A rational local energy for a quartic potential in five dimensions

(a) A particle in five dimensions has H = −∇² + V with V = 2r⁴ + 4r³ + r² (ħ²/2m = 1). E₀ is its lowest energy. Bound E₀ by Barta's inequality, with a polynomial factor in the positive function, and by a trial state.
(b) As in (a), with V = 2r⁴ + 4r³ + 2r².
(c) As in (a), with V = 2r⁴ + 4r³ + 4r².

Bounds are rounded outwards (lower ones down, upper ones up). Gaps and percentages come from the rounded numbers as printed.

(a) The ground state has no node, so work among radial states. Here ∇²ψ = ψ″ + 4ψ′/r, with weight r⁴.

If ψ > 0 and U = Hψ/ψ, the energy of any gψ is ∫ψ²(g′² + Ug²) with the same weight, so E₀ ≥ inf U.

Take ψ = φ = e^(−2r). Then
  ψ′/φ = −2
  ∇²ψ/φ = 4 − 8/r
  U = 2r⁴ + 4r³ + r² − 4 + 8/r
  r(U − 9) = 2r⁵ + 4r⁴ + r³ − 13r + 8 = r(r − 2/3)²(2r² + 20r/3 + 9) + (244/27)(r − 459/488)² + 5/976 ≥ 0
so E₀ ≥ 9.

Take ψ = (1 − 11r/4 + 9r²)φ with φ = e^(−5r). It is positive, as 9r² − 11r/4 + 1 = 9(r − 1/3)² + 13r/4. Then
  ψ′/φ = −45r² + 127r/4 − 31/4
  ∇²ψ/φ = 225r² − 1715r/4 + 395/2 − 31/r
  U = (18r⁶ + 61r⁵/2 + 5r³/4 − 224r² + 1715r/4 − 395/2 + 31/r)/(1 − 11r/4 + 9r²)
  r(36r² − 11r + 4)(U − 35/3) = 72r⁷ + 122r⁶ + 5r⁴ − 1316r³ + 5530r²/3 − 2510r/3 + 124 = (r − 3/8)²[r(r − 1)²(72r² + 320r + 5519/8) + (36205/32)(r − 7/8)² + 5473r/512 + 39791/6144] + (r − 9/8)² + 2993r/98304 + 631/65536 ≥ 0
so E₀ ≥ 35/3 > 11.666.

Upper bound. The mean energy of any trial state is at least E₀. The state ψ = e^(−a²r²/2) has ⟨rⁿ⁺²⟩/⟨rⁿ⟩ = (n + 5)/(2a²) and ⟨r⟩ = 8/(3√π·a), and kinetic energy 5a²/2. So ⟨H⟩ = 5a²/2 + 35/(2a⁴) + 32/(√π·a³) + 5/(2a²), which has a minimum near a = 1.83, and a = 9/5 gives E₀ ≤ 81/10 + 21875/13122 + 4000/(729√π) + 125/162 < 13.635.

So 11.666 ≤ E₀ ≤ 13.635, a gap of 15% of the zero-point energy. Numerically (uncertified) E₀ ≈ 13.5735. On the same scale the lower bounds 9.000 and 11.666 miss it by 34% and 14%, and the upper by 0.45%.

(b) Take ψ = φ = e^(−5r/2). Then
  ψ′/φ = −5/2
  ∇²ψ/φ = 25/4 − 10/r
  U = 2r⁴ + 4r³ + 2r² − 25/4 + 10/r
  r(U − 2165/216) = 2r⁵ + 4r⁴ + 2r³ − 3515r/216 + 10 = (r − 5/6)²(2r³ + 22r²/3 + 77r/6 + 40/3) + (80/27)(r − 1/2)² ≥ 0
so E₀ ≥ 2165/216 > 10.02.

Take ψ = (1 − 2r + 10r²)φ with φ = e^(−5r). It is positive, as 10r² − 2r + 1 = (r − 1)² + 9r². Then
  ψ′/φ = −50r² + 30r − 7
  ∇²ψ/φ = 250r² − 450r + 185 − 28/r
  U = (20r⁶ + 36r⁵ + 14r⁴ − 248r² + 450r − 185 + 28/r)/(1 − 2r + 10r²)
  r(10r² − 2r + 1)(U − 37/3) = 20r⁷ + 36r⁶ + 14r⁵ − 1114r³/3 + 1424r²/3 − 592r/3 + 28 = (r − 9/10)²[(r − 1/3)²(20r³ + 256r²/3 + 2731r/15 + 38191/135) + 5701r/3645 + 3809/1215] + 27887r³/364500 + 3623r²/2700 ≥ 0
so E₀ ≥ 37/3 > 12.33.

Upper bound, from the last function. Averaging over the normalized φ², ⟨rⁿ⁺¹⟩/⟨rⁿ⟩ = (n + 5)/10, so ⟨r⟩ = 1/2, ⟨r²⟩ = 3/10, ⟨r³⟩ = 21/100, ⟨r⁴⟩ = 21/125, ⟨r⁵⟩ = 189/1250, ⟨r⁶⟩ = 189/1250, ⟨r⁷⟩ = 2079/12500 and ⟨r⁸⟩ = 6237/31250. Then
  norm = ⟨100r⁴ − 40r³ + 24r² − 4r + 1⟩ = 84/5 − 42/5 + 36/5 − 2 + 1 = 73/5
  kinetic = ⟨2500r⁴ − 3000r³ + 1600r² − 420r + 49⟩ = 420 − 630 + 480 − 210 + 49 = 109
  potential = ⟨200r⁸ + 320r⁷ + 88r⁶ + 8r⁵ + 34r⁴ − 4r³ + 2r²⟩ = 24948/625 + 33264/625 + 8316/625 + 756/625 + 714/125 − 21/25 + 3/5 = 70704/625
and E₀ ≤ (109 + 70704/625)/(73/5) = 138829/9125 < 15.22.

So 12.33 ≤ E₀ ≤ 15.22, a gap of 20% of the zero-point energy. Numerically (uncertified) E₀ ≈ 14.317. On the same scale the lower bounds 10.02 and 12.33 miss it by 30% and 14%, and the upper by 6.3%.

(c) Take ψ = φ = e^(−3r). Then
  ψ′/φ = −3
  ∇²ψ/φ = 9 − 12/r
  U = 2r⁴ + 4r³ + 4r² − 9 + 12/r
  r(U − 2369/216) = 2r⁵ + 4r⁴ + 4r³ − 4313r/216 + 12 = (r − 5/6)²(2r³ + 22r²/3 + 89r/6 + 383/24) + (793/216)(r − 1/2)² ≥ 0
so E₀ ≥ 2369/216 > 10.967.

Take ψ = (1 − 2r + 11r²)φ with φ = e^(−5r). It is positive, as 11r² − 2r + 1 = (r − 1)² + 10r². Then
  ψ′/φ = −55r² + 32r − 7
  ∇²ψ/φ = 275r² − 490r + 195 − 28/r
  U = (22r⁶ + 40r⁵ + 38r⁴ − 4r³ − 271r² + 490r − 195 + 28/r)/(1 − 2r + 11r²)
  r(11r² − 2r + 1)(U − 14) = 22r⁷ + 40r⁶ + 38r⁵ − 4r⁴ − 425r³ + 518r² − 209r + 28 = (r − 1/3)²[(r − 5/6)²(22r³ + 274r²/3 + 3761r/18 + 6986/27) + 64(r − 19/20)² + 59r/3240 + 17/162] + (26908/6075)(r − 56/93)² ≥ 0
so E₀ ≥ 14.

Upper bound. The mean energy of any trial state is at least E₀. The state ψ = e^(−a²r²/2) has ⟨rⁿ⁺²⟩/⟨rⁿ⟩ = (n + 5)/(2a²) and ⟨r⟩ = 8/(3√π·a), and kinetic energy 5a²/2. So ⟨H⟩ = 5a²/2 + 35/(2a⁴) + 32/(√π·a³) + 10/a², which has a minimum near a = 1.92, and a = 19/10 gives E₀ ≤ 361/40 + 175000/130321 + 32000/(6859√π) + 1000/361 < 15.771.

So 14.000 ≤ E₀ ≤ 15.771, a gap of 11% of the zero-point energy. Numerically (uncertified) E₀ ≈ 15.7326. On the same scale the lower bounds 10.967 and 14.000 miss it by 30% and 11%, and the upper by 0.24%.